Ground state of 6 logarithmic charges on the interval (−1, 2) beside 3 fixed charges

6 classical unit charges move on the interval (−1, 2), with the pair energy −ln|x − x′|. Each also has the energy U(x) = −(3/2) ln|x + 1| − ln|x| − 5 ln|x − 2|, from a charge 3/2 fixed at −1, a charge 1 fixed at 0 and a charge 5 fixed at 2. Find the lowest energy E₀, and how many charges lie on each side of 0.

Bounds, including the cost of any other n, are rounded outwards (lower ones down, upper ones up). Gaps come from the printed bounds.

With the order fixed, and the number n of charges left of 0, every term is convex, so the energy lies above its tangent plane and a stationary point is that sector's minimum. Following Stieltjes, let y = Π(x − x_i). The force on x_i from the other mobile charges is y″/(2y′), and must equal U′ = −(3/2)/(x + 1) − 1/x − 5/(x − 2). So (x³ − x² − 2x)y″ + (15x² + 2x − 4)y′ vanishes at all 6 zeros of y, and is a multiple of y. The leading power fixes the factor as 120x + λ, with λ still free.

Moving 120xy to the left leaves a tridiagonal eigenvalue problem for λ:
1 ↦ −120x
x ↦ −105x² + 2x − 4
x² ↦ −88x³ + 2x² − 12x
x³ ↦ −69x⁴ − 24x²
x⁴ ↦ −48x⁵ − 4x⁴ − 40x³
x⁵ ↦ −25x⁶ − 10x⁵ − 60x⁴
x⁶ ↦ −18x⁶ − 84x⁵
The leading minors of λ minus this matrix, by the three-term recursion, are
λ
λ² − 2λ − 480
λ³ − 4λ² − 1736λ + 960
λ⁴ − 4λ³ − 3848λ² + 5184λ + 1013760
λ⁵ − 6624λ³ + 832λ² + 5825856λ + 1405440
λ⁶ + 10λ⁵ − 9504λ⁴ − 53888λ³ + 16916416λ² + 44734080λ − 2905574400
λ⁷ + 28λ⁶ − 11424λ⁵ − 224960λ⁴ + 29856832λ³ + 347482368λ² − 14334658560λ − 55251763200

The last has 7 real roots. Each gives a y with a different n, as isolating its zeros in interval arithmetic shows, so every sector is covered. Σx and E use the unrounded zeros.
λ | Σx | zeros | n | E, at least
−94.501 | −3.06 | −0.919, −0.789, −0.618, −0.424, −0.232, −0.077 | 6 | 3.1531
−58.975 | −1.639 | −0.905, −0.752, −0.552, −0.327, −0.119, 1.016 | 5 | −3.7717
−28.962 | −0.438 | −0.888, −0.708, −0.469, −0.203, 0.669, 1.161 | 4 | −7.5252
−3.636 | 0.575 | −0.868, −0.653, −0.359, 0.395, 0.816, 1.244 | 3 | −8.668502
21.578 | 1.583 | −0.839, −0.565, 0.214, 0.546, 0.92, 1.308 | 2 | −7.4506
51.066 | 2.763 | −0.779, 0.123, 0.365, 0.673, 1.013, 1.367 | 1 | −3.5907
85.43 | 4.137 | 0.08, 0.254, 0.497, 0.785, 1.099, 1.423 | 0 | 3.5158
Each sector attains its E, so −8.668502 ≤ E₀ ≤ −8.668501, with n = 3. Any other n costs at least 1.1 more. For n = 3, y ≈ x⁶ − 0.5745x⁵ − 1.674x⁴ + 0.5084x³ + 0.7818x² − 0.07424x − 0.08167.

Cluster bounds, for comparison. Averaging over all subsets of m charges, E is 30/(m(m − 1)) times the mean energy of a subset in the weaker field tU, with t = (m − 1)/5. The same equation gives a subset's minimum. The last column is the gap per pair, relative to the unit coupling.
m | t | best positions | minimum | factor | lower bound | gap
2 | 1/5 | −0.753, 0.949 | −1.30772 | 15 | −19.616 | 73%
3 | 2/5 | −0.837, −0.325, 1 | −2.56397 | 5 | −12.820 | 28%
4 | 3/5 | −0.839, −0.451, 0.511, 1.163 | −4.52724 | 5/2 | −11.319 | 18%
5 | 4/5 | −0.87, −0.62, −0.285, 0.608, 1.164 | −6.23126 | 3/2 | −9.347 | 4.5%